15 + 2 unequal charges on the sphere S² with the Yukawa repulsion exp(−2r)/r

17 classical particles lie on the unit sphere in ℝ³: 15 of kind A with charge q = 1 and 2 of kind B with charge q = 3. A pair at chord distance r has the energy qq′ times exp(−2r)/r. Enclose the lowest total energy E₀.

Bounds are rounded outwards (lower ones down, upper ones up). Unless stated otherwise, gaps come from the printed bounds.

Write exp(−2r)/r as f(t), with t = x·y = 1 − r²/2. The zonal polynomials of S² are P₁ = t, P₂ = (3t² − 1)/2, P₃ = (5t³ − 3t)/2, P₄ = (35t⁴ − 30t² + 3)/8, … By the addition theorem, Σ_ij z_i z_j P_k(t_ij) ≥ 0 for any weights z.

First take z = q. Then any h = Σ c_k P_k ≤ f with c₁, c₂, … ≥ 0 gives E₀ ≥ [441c₀ − 33h(1)]/2, as Σq = 21 and Σq² = 33. That is the Delsarte–Yudin problem for M = 147/11 ≈ 13.364 equal particles. If their low multipoles vanished, a particle's partners would have Σ t^j = M⟨t^j⟩ − 1, with the uniform average ⟨t^j⟩, that is −1, 3.4545, −1, 1.6727, −1, 0.9091, … The best h of degree m touches f at the nodes t of their Gauss or Radau rule, with weights w, and proves 16.5 Σ w f. The table uses the unrounded t and w.
m | t (w) | f(t) | lower bound
1 | −0.081 (12.36) | 0.03593 | 7.33
2 | −1 (3.02), 0.216 (9.35) | 0.009158, 0.06527 | 10.51
3 | −0.630 (5.88), 0.416 (6.49) | 0.01497, 0.1066 | 12.86
4 | −1 (1.21), −0.412 (5.81), 0.486 (5.35) | 0.009158, 0.02066, 0.1297 | 13.61
5 | −0.879 (2.18), −0.311 (5.16), 0.503 (5.02) | 0.01068, 0.02422, 0.1365 | 13.75

A single h touches f at the same t for all pairs, whatever their charges. Instead give pairs of the kinds a and b their own h_ab = c_ab + Σ G_k[a, b] P_k ≤ f. If the matrices G_k are positive semidefinite, each multipole term T_k = ½ Σ_ij q_i q_j G_k[a_i, a_j] P_k(t_ij) is nonnegative, and E is a constant plus Σ_pairs qq′(f − h_ab) + Σ T_k. A certificate of degree 4, checked in interval arithmetic, is
h_AA = 0.1093 + 0.2138 P₁ + 0.1837 P₂ + 0.1129 P₃ + 0.0427 P₄
h_AB = 0.09495 + 0.1652 P₁ + 0.1221 P₂ + 0.0581 P₃ + 0.0154 P₄
h_BB = 0.07995 + 0.1277 P₁ + 0.0812 P₂ + 0.0299 P₃ + 0.0056 P₄
The G_k pass an exact positivity test, with determinants 1.1×10⁻⁵, 8.0×10⁻⁶, 1.0×10⁻⁷, 2.0×10⁻⁶. The constant is qq′c_ab for each pair, less ½q² Σ_k G_k[a, a] for each particle:
E₀ ≥ 105 × 0.1093 + 90 × 0.09495 + 9 × 0.07995 − 7.5 × 0.5531 − 9 × 0.2444 = 14.3937.

Semidefinite programs give the best certificates. The middle columns are the dual optimum's nearest shell with at least 0.05 partners, as t (partners), and are uncertified.
degree | A around A | A around B | B around B | lower bound | seconds
1 | −0.029 (14) | −0.124 (15) | −0.224 (1) | 7.39 | 0.05
2 | 0.287 (10.7) | 0.152 (10.94) | −0.001 (1) | 10.72 | 0.07
4 | 0.598 (5.57) | 0.376 (7.61) | 0.125 (0.29) | 14.399 | 0.1
5 | 0.644 (4.55) | 0.406 (7.52) | −0.59 (0.07) | 14.867 | 0.2
7 | 0.647 (4.35) | 0.46 (6.31) | −0.443 (0.33) | 15.0106 | 0.2
12 | 0.65 (4.3) | 0.458 (6.35) | −0.401 (0.88) | 15.0174 | 0.5
20 | 0.65 (4.3) | 0.458 (6.34) | −0.408 (0.9) | 15.0180 | 0.6

The best of 800 numerical descents (point group C2v) has its nearest pairs in these ranges (up to four in a row).
pairs | t (partners) | energy of all such pairs
A around A | 0.7 to 0.57 (4.27), 0.42 (0.27), 0.33 (0.27), 0.19 (0.27) | 9.6717
A around B | 0.47 to 0.44 (5), −0.23 to −0.27 (4), −0.35 (2), −0.74 to −0.79 (2) | 4.7599
B around B | 0.26 (1) | 0.6514
So 15.0180 ≤ E₀ ≤ 15.0830. Relative to the upper bound, the gap is 8.8% with a single h of degree 5, and with matrices 51% at degree 1, 29% at 2, 4.5% at 4, 1.4% at 5, 0.48% at 7, 0.43% at 12 and 0.43% at 20.

From unrounded values, the last gap comes from f − h on AA pairs (41%), T₆ (16%), f − h on BB pairs (15%), T₄ (7%) and other terms, each no larger (21% in all). In the degree-20 certificate, the top eigenvectors of G₁, G₂, …, times the charges, weight a B 2.18, 1.82, 1.34, 0.74, −0.002, −1.06 times as much as an A, against the charge ratio 3.